Building a superpotential for the smeared Cornell potential for charmonium, one function at a time

In the continuum in three dimensions, H = −0.625∇² + V(r), in GeV and GeV⁻¹, for two quarks of mass 1.6, with V(r) = −0.6 erf(0.5r)/r + 0.18r. Bound the lowest level E with ℓ = 2 and with ℓ = 4 by factorizing H. Errors are relative to the kinetic energy.

Bounds are rounded outwards (lower ones down, upper ones up). Errors come from the printed numbers, unless stated otherwise.

For ℓ = 2 and any φ(r), let A = d/dr − 3/r + φ. On reduced radial functions H = 0.625A†A + L, where L = V + 0.625(φ′ + 6φ/r − φ²), so E ≥ inf L (Barta), as A†A ≥ 0. If the solution of Au = 0 has a finite norm and energy, it gives the upper bound ⟨L⟩. Maximizing inf L is a convex problem. Of 32 candidate terms, each step adds the one that does best and can be rounded and proved in interval arithmetic, with near ties going to the shorter formula. A few of the others, picked by rank, are compared with it, using unrounded and uncertified optima. The tables give each step's bounds, L at a few radii, and the time to round and prove the lower bound. Errors are measured from the middle of the node count's interval.

1. Alone, r e^(−0.1r) leaves an error of 2.6%. Using √r instead would make it 2.1 times as large, and using √(1 + r) instead would make it 3.3 times as large. With φ = 0.305r e^(−0.1r), L = 0.18r − 0.6 erf(0.5r)/r + 1.334375e^(−0.1r) − 0.0190625r e^(−0.1r) − 0.058140625r²e^(−0.2r) ≥ 0.994, tightest at r ≈ 4.5.
2. Adding 1/r removes 14% of the error. That gain would be 107% as large with r e^(−r²) (a longer formula, which leaves nearly the same error), 97% with √(1 + r) and 91% with r e^(−r). With φ = 0.3r e^(−0.1r) + 0.002/r, L = 0.0062475/r² + 0.18r − 0.6 erf(0.5r)/r + 1.31175e^(−0.1r) − 0.01875r e^(−0.1r) − 0.05625r²e^(−0.2r) ≥ 0.9956, tightest at r ≈ 4.1.
3. Adding r e^(−0.04r²) removes 66% of the error. That gain would be 98% as large with r/√(100 + r²), 56% with 1/(10 + r) and under 1% with √r. With φ = 0.33r e^(−0.1r) + 0.06/r − 0.0386r e^(−0.04r²), L = 0.18525/r² + 0.18r − 0.6 erf(0.5r)/r + 1.419e^(−0.1r) − 0.020625r e^(−0.1r) − 0.0680625r²e^(−0.2r) − 0.16598e^(−0.04r²) + 0.00193r²e^(−0.04r²) + 0.0159225r²e^(−0.02r(5 + 2r)) − 0.000931225r²e^(−0.08r²) ≥ 1.0019, tightest at r ≈ 2.5 and 5.0.
4. Adding r e^(−0.01r²) removes 65% of the error. That gain would be 81% as large with r/(25 + r²). The term 1/r drops out. With φ = 0.49r e^(−0.1r) − 0.046r e^(−0.04r²) − 0.1162r e^(−0.01r²), φ′ = 0.049(10 − r)e^(−0.1r) + 0.00184(2r² − 25)e^(−0.04r²) + 0.002324(r² − 50)e^(−0.01r²) and L ≥ 1.004, tightest at r ≈ 3.1 and 5.3.
5. Adding r/(4 + r²) removes 95% of the error. That gain would be 99% as large with r/√(25 + r²). With φ = 0.584r e^(−0.1r) − 0.0386r e^(−0.04r²) − 0.185824r e^(−0.01r²) − 0.1521r/(4 + r²), φ′ = 0.0584(10 − r)e^(−0.1r) + 0.001544(2r² − 25)e^(−0.04r²) + 0.00371648(r² − 50)e^(−0.01r²) + 0.1521(2 + r)(r − 2)/(4 + r²)² and L ≥ 1.00506, tightest at r ≈ 4.1 and 6.2.

A validated node count gives 1.0051136 < E < 1.0051137, with a kinetic energy near 0.432.
step | lower | error | upper | error | L(1) | L(2.8) | L(4) | L(5.3) | L(8) | time
1 | 0.994 | 2.6% | u ∉ L² | – | 1.010 | 1.008 | 0.996 | 1.001 | 1.145 | 20 ms
2 | 0.9956 | 2.2% | u ∉ L² | – | 0.9978 | 1.0006 | 0.9957 | 1.0072 | 1.1603 | 40 ms
3 | 1.0019 | 0.74% | u ∉ L² | – | 1.1179 | 1.0024 | 1.0035 | 1.0024 | 1.0836 | 60 ms
4 | 1.004 | 0.26% | u ∉ L² | – | 1.0363 | 1.0043 | 1.0045 | 1.0041 | 1.0297 | 0.1 s
5 | 1.00506 | 0.012% | u ∉ L² | – | 1.01012 | 1.005096 | 1.005061 | 1.005099 | 1.00705 | 0.1 s

Refitting without one term multiplies the final unrounded error by 110 (r e^(−0.1r)), 150 (r e^(−0.04r²)), 46 (r e^(−0.01r²)) and 19 (r/(4 + r²)). At step 5 the dual optimum (uncertified), the lowest-energy distribution that these terms can't rule out, puts probabilities 0.19, 0.64 and 0.17 at r ≈ 2.3, 4.0 and 6.2. Its ⟨r⟩ ≈ 4.05 and ⟨V⟩ ≈ 0.573 compare with the true 4.05 and 0.573.

For ℓ = 4, L = V + 0.625(φ′ + 10φ/r − φ²).

1. Alone, √r leaves an error of 3.4%. Using r e^(−0.1r) instead would make it 1.3 times as large, and using √(1 + r) instead would make it 1.4 times as large. With φ = 0.4√r, L = 2.625/√r + 0.08r − 0.6 erf(0.5r)/r ≥ 1.45, tightest at r ≈ 5.6. Here u = r⁵ exp(−4r^(3/2)/15).
2. Adding r/(400 + r²) removes 95% of the error. That gain would be 98% as large with r e^(−0.0025r²). With φ = 0.2√r + 35.82r/(400 + r²), L = 1.3125/√r + 0.155r − 0.6 erf(0.5r)/r + 246.2625/(400 + r²) − 8.955r^(3/2)/(400 + r²) − 846.69525r²/(400 + r²)² ≥ 1.46837, tightest at r ≈ 4.0 and 6.4. Here u = r⁵ (400 + r²)^(−17.91) exp(−2r^(3/2)/15).
3. Adding r/√(1 + r²) removes 46% of the error. That gain would be 93% as large with r e^(−0.0025r²). With φ = 0.53√r + 1.9r/(400 + r²) − 0.3453r/√(1 + r²), φ′ = 0.265/√r − 1.9(20 + r)(r − 20)/(400 + r²)² − 0.3453/(1 + r²)^(3/2) and L ≥ 1.46877, tightest at r ≈ 3.3 and 6.3.

A validated node count gives 1.46923615 < E < 1.46923616, with a kinetic energy near 0.564.
step | lower | error | upper | error | L(3) | L(4.3) | L(5.6) | L(7) | L(9) | time
1 | 1.45 | 3.4% | 1.4704 | 0.21% | 1.562 | 1.471 | 1.450 | 1.466 | 1.528 | 10 ms
2 | 1.46837 | 0.15% | 1.469250 | 0.0025% | 1.47234 | 1.46850 | 1.46858 | 1.46867 | 1.47871 | 40 ms
3 | 1.46877 | 0.083% | 1.4692376 | 0.00026% | 1.46913 | 1.46928 | 1.46895 | 1.46898 | 1.47263 | 0.1 s

At step 3 the dual optimum (uncertified), the lowest-energy distribution that these terms can't rule out, puts probabilities 0.197 and 0.803 at r ≈ 3.35 and 6.22. Its ⟨r⟩ ≈ 5.65 and ⟨V⟩ ≈ 0.906 compare with the true 5.65 and 0.906.